Nine impenetrable particles of unequal masses

Point particles of masses 3, 3, 6, 3, 2, 3, 6, 3 and 6 keep that order in a hard box of length 1. H = −Σ(1/mᵢ)∂ᵢ², and ψ vanishes at every contact, so this is a billiard in a 9-simplex. Bound its ground energy E, in units of π².

Bounds are rounded outwards (lower ones down, upper ones up). Percentages come from the printed bounds.

Equal masses m are free fermions with E = 285/m, and adding mass lowers E, so 95/2 ≤ E ≤ 285/2.

Let s₀, …, s₉ be the gaps. Their product φ is positive, and its local energy Hφ/φ, whose minimum is a lower bound (Barta), is 2/(3s₀s₁) + 2/(3s₁s₂) + 1/(3s₂s₃) + 2/(3s₃s₄) + 1/(s₄s₅) + 2/(3s₅s₆) + 1/(3s₆s₇) + 2/(3s₇s₈) + 1/(3s₈s₉). Apply AM–GM with the weights (8, 6, 4, 6, 7, 6, 4, 7, 6)/54. The resulting monomial is least at s = (8, 14, 10, 10, 13, 13, 10, 11, 13, 6)/108, so π²E ≥ 8×54³/(6⁶·8⁸·10³⁰·11¹¹·13³⁹·14²¹·18¹⁸·21⁷·24¹⁶·36⁶)^(1/54), or E ≥ 49.67.

Dropping the kinetic energy of every (k + 1)-th particle turns it into a wall that may stand anywhere. A block between walls costs e/length², and by Hölder the blocks together cost at least (Σ∛e)³. Unequal blocks are triangles and tetrahedra, certified by finite elements. Their e and all cube roots are rounded down.

k | frozen particles | blocks' masses and e | cost
1 | 1, 3, 5, 7, 9 | (3) 1/3; (3) 1/3; (3) 1/3; (3) 1/3 | (0.693 + 0.693 + 0.693 + 0.693)³ ≥ 21.30
1 | 2, 4, 6, 8 | (3) 1/3; (6) 1/6; (2) 1/2; (6) 1/6; (6) 1/6 | (0.693 + 0.550 + 0.793 + 0.550 + 0.550)³ ≥ 30.84
2 | 1, 4, 7 | (3, 6) 1.214; (2, 3) 2.062; (3, 6) 1.214 | (1.066 + 1.272 + 1.066)³ ≥ 39.44
2 | 2, 5, 8 | (3) 1/3; (6, 3) 1.214; (3, 6) 1.214; (6) 1/6 | (0.693 + 1.066 + 1.066 + 0.550)³ ≥ 38.44
2 | 3, 6, 9 | (3, 3) 5/3; (3, 2) 2.062; (6, 3) 1.214 | (1.185 + 1.272 + 1.066)³ ≥ 43.72
3 | 1, 5, 9 | (3, 6, 3) 3.907; (3, 6, 3) 3.907 | (1.575 + 1.575)³ ≥ 31.25
3 | 2, 6 | (3) 1/3; (6, 3, 2) 4.415; (6, 3, 6) 2.964 | (0.693 + 1.640 + 1.436)³ ≥ 53.54
3 | 3, 7 | (3, 3) 5/3; (3, 2, 3) 5.325; (3, 6) 1.214 | (1.185 + 1.746 + 1.066)³ ≥ 63.85
3 | 4, 8 | (3, 3, 6) 3.752; (2, 3, 6) 4.415; (6) 1/6 | (1.553 + 1.640 + 0.550)³ ≥ 52.43

Each particle moves in k of its k + 1 rows, so E ≥ 21.30 + 30.84 ≥ 52.14, E ≥ (39.44 + 38.44 + 43.72)/2 ≥ 60.80 and E ≥ (31.25 + 53.54 + 63.85 + 52.43)/3 ≥ 67.02. From above, try Πsᵃ, with a power a for each gap.

gap | adjacent Σ1/m | a | Σ(1/m)/(2a − 1) | mean s
s₀ | 1/3 | 5/4 | 2/9 | 3.5/39.5 = 0.089
s₁ | 1/3 + 1/3 = 2/3 | 3/2 | 1/3 | 4/39.5 = 0.101
s₂ | 1/3 + 1/6 = 1/2 | 3/2 | 1/4 | 4/39.5 = 0.101
s₃ | 1/6 + 1/3 = 1/2 | 3/2 | 1/4 | 4/39.5 = 0.101
s₄ | 1/3 + 1/2 = 5/6 | 7/4 | 1/3 | 4.5/39.5 = 0.114
s₅ | 1/2 + 1/3 = 5/6 | 7/4 | 1/3 | 4.5/39.5 = 0.114
s₆ | 1/3 + 1/6 = 1/2 | 3/2 | 1/4 | 4/39.5 = 0.101
s₇ | 1/6 + 1/3 = 1/2 | 3/2 | 1/4 | 4/39.5 = 0.101
s₈ | 1/3 + 1/6 = 1/2 | 3/2 | 1/4 | 4/39.5 = 0.101
s₉ | 1/6 | 1 | 1/6 | 3/39.5 = 0.076

With Σ(2a + 1) = 39.5 and the fourth column's sum, Dirichlet's integral gives π²E ≤ 38.5×37.5×(95/36)/4. A polynomial factor improves on it:

degree | terms | E ≤ | excess over 67.02 | time
0 | 1 | 96.51 | 44% | 7 ms
1 | 10 | 95.97 | 43% | 7 ms
2 | 55 | 88.84 | 33% | 10 ms
3 | 220 | 87.08 | 30% | 90 ms

So 67.02 ≤ E ≤ 87.08, where the lower bound is that of k = 3. The last trial state has the mean gaps (0.086, 0.108, 0.100, 0.101, 0.119, 0.119, 0.100, 0.099, 0.098, 0.070).